A four-state model of the dipole moment μ_z of quartet VS, bounded by hand

VS has a bond of 2.05 Å, with z pointing from V to S. Take the Coulomb Hamiltonian Ĥ of 7 electrons (32 more are frozen) in 8 orbitals: 4π⁴ 11σ¹ 1δ² of Hartree–Fock (ROHF) in def2-TZVP, and the 3 virtual combinations closest to the MINAO space. A is the dipole moment μ_z, Σqz over all charges q, about the centre of nuclear charge (in D).

Keep only the ROHF determinant Φ and the normalized parts 1δ² → 5π² of ĤΦ, 4π → 5π of AΦ and 4π 11σ → 12σ 5π of ĤΦ. In that order, rounding defines a finite model. With rows separated by semicolons, the energy above Φ's, in 0.01 Eh, is
H = [0, 2, 0, 3; 2, 12, −1, 0; 0, −1, 37, 7; 3, 0, 7, 35],
and A = −9.507 + 0.1B, with
B = [0, 0, 51, 0; 0, −18, 0, 0; 51, 0, 75, −3; 0, 0, −3, 71].
Enclose ⟨B⟩ in the lowest eigenvector ψ of H, whose eigenvalue is E₀. Bounds are rounded outwards.

The bounds on s² and 2sΔ, and the second proof's energy U, are rounded up before they are used. Widths and the percentage come from the printed numbers.

Without its first row and column, H has Gershgorin discs that start at 12 − 1 = 11, 37 − 1 − 7 = 29 and 35 − 7 = 28. By interlacing, its second eigenvalue is at least β = 11. The discs of B give −51 ≤ B ≤ 129. A trial vector with mean energy U and variance σ² is within an angle of ψ whose sine s obeys s² ≤ σ²/(σ² + (β − U)²). If B has mean b and variance Δ² in it, splitting ψ along and across it gives b − 2sΔ − s²(b + 51) ≤ ⟨B⟩ ≤ b + 2sΔ + s²(129 − b).

Φ itself has U = b = 0, σ² = 2² + 3² = 13 and Δ² = 51² = 2601. So s² ≤ 13/(13 + 11²) ≈ 0.0971, 2sΔ ≤ 31.8, and ⟨B⟩ lies in [−37, 45].

First-order perturbation theory gives (1, −2/12, 0/37, −3/35), and 20 times that rounds to v = (20, −3, 0, −2). Then v·v = 413, Hv = (−12, 4, −11, −10) and Bv = (0, 54, 1026, −142), so U = −232/413 ≈ −0.561743, σ² = 381/413 − U² ≈ 0.60696, b = 122/413 ≈ 0.295 and Δ² = 1075756/413 − b² ≈ 2605. So s² ≤ 0.60696/(0.60696 + 11.562²) < 0.00453, 2sΔ ≤ 6.87, and ⟨B⟩ lies in [−7, 8].

Correcting each entry but the first by its residual over H_ii − U gives (20, −3 − 2.3/12.6, 11/37.6, −2 + 11.1/35.6), and 5 times that rounds to v = (100, −16, 1, −8). Then v·v = 10321, Hv = (−56, 7, −3, 27) and Bv = (51, 288, 5199, −571), so U = −5931/10321 ≈ −0.5746536, σ² = 3923/10321 − U² ≈ 0.049872, b = 10259/10321 ≈ 0.994 and Δ² = 27441187/10321 − b² ≈ 2658. So s² ≤ 0.049872/(0.049872 + 11.575²) ≈ 0.000373, 2sΔ ≤ 2.00, and ⟨B⟩ lies in [−1.1, 3.1].

A second proof needs no gap. If H + λB − L is positive, its mean in ψ gives λ⟨B⟩ ≥ L − E₀ ≥ L − U, with U = −0.5746 from the last v. Each L is just under the lowest eigenvalue of H + λB, found numerically, at the best of 12 round λ of each sign. For λ = 0.005 and L = −0.5718 that matrix is [0.5718, 2, 0.255, 3; 2, 12.4818, −1, 0; 0.255, −1, 37.9468, 6.985; 3, 0, 6.985, 35.9268]. Eliminating from the last row up, exactly but shown rounded, leaves [0.32129, 2, −0.32827; 2, 12.4818, −1; −0.32827, −1, 36.58875], then [0.31835, 1.99103; 1.99103, 12.45447], and finally 0.31835 − 1.99103²/12.45447 ≈ 5×10⁻⁵. All pivots are positive, so ⟨B⟩ ≥ (−0.5718 + 0.5746)/0.005 = 0.56.

For λ = −0.005 and L = −0.5846 that matrix is [0.5846, 2, −0.255, 3; 2, 12.6746, −1, 0; −0.255, −1, 37.2096, 7.015; 3, 0, 7.015, 35.2296]. Eliminating from the last row up, exactly but shown rounded, leaves [0.32913, 2, −0.85237; 2, 12.6746, −1; −0.85237, −1, 35.81276], then [0.30885, 1.9762; 1.9762, 12.64668], and finally 0.30885 − 1.9762²/12.64668 ≈ 4×10⁻⁵. All pivots are positive, so ⟨B⟩ ≤ (−0.5846 + 0.5746)/(−0.005) = 2.

The second proof's interval is 2.9 times narrower than the first proof's best. Together they put ⟨B⟩ in [0.56, 2], and this model's ⟨A⟩ in [−9.451, −9.307] D. Diagonalization (uncertified) gives E₀ = −0.5762, a second eigenvalue of 12.3 against β = 11, and ⟨B⟩ = 1.277, of whose size the width is 113%. With all ⁴A₂ states of these orbitals, ⟨A⟩ would be −7.38; the bounds cover neither the truncation nor the rounding.